Ground-state bootstrap of an anharmonic well in a magnetic field

A spinless particle of unit mass and charge moves in ℝ², with ħ = 1, in a uniform field B = 0.5 across the plane. H = ½(p − A)² + V, with A = ½B(−y, x) and
  V = x⁴ + 2y² + 0.1y⁴ + 0.5x²y².
Bound the ground energy E₀ on both sides.

Bounds, including those on trial energies, are rounded outwards (lower ones down, upper ones up). Widths and growth factors come from the printed numbers, and keep two significant digits.

Expanded,
  H = 0.5p_x² + 0.5p_y² − 0.25xp_y + 0.25yp_x + x⁴ + 0.5x²y² + 0.1y⁴ + 0.03125x² + 2.03125y².
Means are averaged over the symmetries (x, y) → (−x, −y); y → −y with complex conjugation. The equations of motion are
  i[H, x] = p_x + 0.25y
  i[H, y] = p_y − 0.25x
  i[H, p_x] = 0.25p_y − 4x³ − xy² − 0.0625x
  i[H, p_y] = −0.25p_x − x²y − 0.4y³ − 4.0625y
and stationarity gives
  O = xy: ⟨xp_y⟩ + ⟨yp_x⟩ − 0.25⟨x²⟩ + 0.25⟨y²⟩ = 0
  O = xp_x: (16⟨p_x²⟩ + 4⟨xp_y⟩ + 4⟨yp_x⟩ − 64⟨x⁴⟩ − 16⟨x²y²⟩ − ⟨x²⟩)/16 = 0
  O = yp_y: (80⟨p_y²⟩ − 20⟨xp_y⟩ − 20⟨yp_x⟩ − 80⟨x²y²⟩ − 32⟨y⁴⟩ − 325⟨y²⟩)/80 = 0
No operator lowers the ground energy, so ⟨O†[H, O]⟩ ≥ 0:
  O = x − iy: −⟨xp_y⟩ + ⟨yp_x⟩ + 0.25⟨x²⟩ + 0.25⟨y²⟩ + 1 ≥ 0
  O = p_x + ip_y: (−20⟨p_x²⟩ − 20⟨p_y²⟩ + 320⟨x³p_y⟩ − 80⟨x²yp_x⟩ + 80⟨xy²p_y⟩ − 32⟨y³p_x⟩ + 5⟨xp_y⟩ − 325⟨yp_x⟩ + 520⟨x²⟩ + 88⟨y²⟩ + 165)/80 ≥ 0
  O = p_x − ip_y: (20⟨p_x²⟩ + 20⟨p_y²⟩ − 320⟨x³p_y⟩ + 80⟨x²yp_x⟩ − 80⟨xy²p_y⟩ + 32⟨y³p_x⟩ − 5⟨xp_y⟩ + 325⟨yp_x⟩ + 520⟨x²⟩ + 88⟨y²⟩ + 165)/80 ≥ 0
  O = p_x − ix: (−32⟨p_x²⟩ + 8⟨xp_y⟩ − 8⟨yp_x⟩ − 128⟨x⁴⟩ − 32⟨x²y²⟩ + 190⟨x²⟩ + 16⟨y²⟩ + 17)/32 ≥ 0
  O = p_y − iy: (−160⟨p_y²⟩ + 40⟨xp_y⟩ − 40⟨yp_x⟩ − 160⟨x²y²⟩ − 64⟨y⁴⟩ + 80⟨x²⟩ − 554⟨y²⟩ + 405)/160 ≥ 0
Products of x and p are Weyl-ordered.

The lowest Landau level and V ≥ 0 give E₀ ≥ 0.25. With mixed moments, H equals 1.52 + Σ v†Gv, where the positive pivots of G's Gaussian elimination show that it is a sum of squares:
  v = (y², x², 1), G = [0.1, 0.25, −0.119375; 0.25, 1, −0.434875; −0.119375, −0.434875, 0.209], pivots ≈ 0.10, 0.38, 0.017
    v†Gv = x⁴ + 0.5x²y² + 0.1y⁴ − 0.86975x² − 0.23875y² + 0.209
  v = (p_y, ip_x, iy, x), G = [0.5, −0.072, −1.06, −0.125; −0.072, 0.5, 0.125, 0.669; −1.06, 0.125, 2.27, 0.228; −0.125, 0.669, 0.228, 0.901], pivots ≈ 0.50, 0.49, 0.021, 0.0042
    v†Gv = 0.5p_x² + 0.5p_y² − 0.25xp_y + 0.25yp_x + 0.901x² + 2.27y² − 1.729
So E₀ ≥ 1.52.

By themselves, squares O†O with O above weight 2 add nothing, since their leading terms can't cancel. They count in the rows that impose both ⟨O†O⟩ ≥ 0 and ⟨O†[H, O]⟩ ≥ 0. The weights are 1 for x and y and 2 for each momentum. The table has the least and greatest ⟨H⟩ that the constraints allow, for all O up to a weight, from exactly checked semidefinite duals. The width between them is relative to E₀ − min V ≈ 1.74.

constraints | free moments | lower | upper | width | seconds
squares only | 9 | 1.54 | none | — | 0.02
both, weight 2 | 7 | 1.54 | 2.05 | 0.29 | 0.04
both, weight 3 | 15 | 1.7334 | 1.755 | 0.012 | 0.07
both, weight 4 | 24 | 1.7351264 | 1.73524 | 6.5×10⁻⁵ | 0.2
both, weight 5 | 39 | 1.73513214 | 1.73513220 | 3.4×10⁻⁸ | 0.6

A trial state with 46 oscillator states a mode gives E₀ ≤ 1.73513216. With constraints left out at weight 3, each bound's distance from the opposite end of the best interval, [1.73513214, 1.73513216], grows by the factor in brackets:

restriction | lower | upper
momenta appear in no product | 1.7307 (×2.6) | 2.05 (×16)
no O above weight 2 mixes variables | 1.721 (×8.2) | 1.760 (×1.3)
⟨O†[H, O]⟩ ≥ 0 only to weight 2, stationarity kept | 1.54 (×110) | 2.05 (×16)
⟨O†O⟩ only to weight 2 | 1.55 (×110) | 2.05 (×16)

With ⟨H⟩ at most the trial state's energy, the constraints bound other means, beside uncertified values.

mean of | certified at weight 3 | an optimum with squares only
L = xp_y − yp_x | [0.00100, 0.00192] | 0.0082
x² + y² | [0.5105, 0.5138] | 0.61
x² − y² | [0.0452, 0.0489] | 0.14
(x² + y²)² | [0.4966, 0.5010] | 0.37

The trial states (x + iy)ᵐ exp(−(x² + y²)/4v) have energies
  m = 0: 0.25/v + 2.0625v + 3.8v² ≤ 1.754 at v = 0.25
  m = 1: 0.5/v − 0.25 + 4.125v + 11.4v² ≤ 3.476 at v = 0.23
At B = 0, weight 3 and a trial state put the ground energy in [1.7175, 1.7193], so the diamagnetic shift is in [0.01583, 0.01764]. In other fields, at weight 3:

B | E₀ | ⟨xp_y − yp_x⟩
0.25 | [1.721, 1.744] | [−0.0001, 0.0024]
0.75 | [1.753, 1.773] | [0.0009, 0.0054]
1 | [1.780, 1.799] | [0.0014, 0.0066]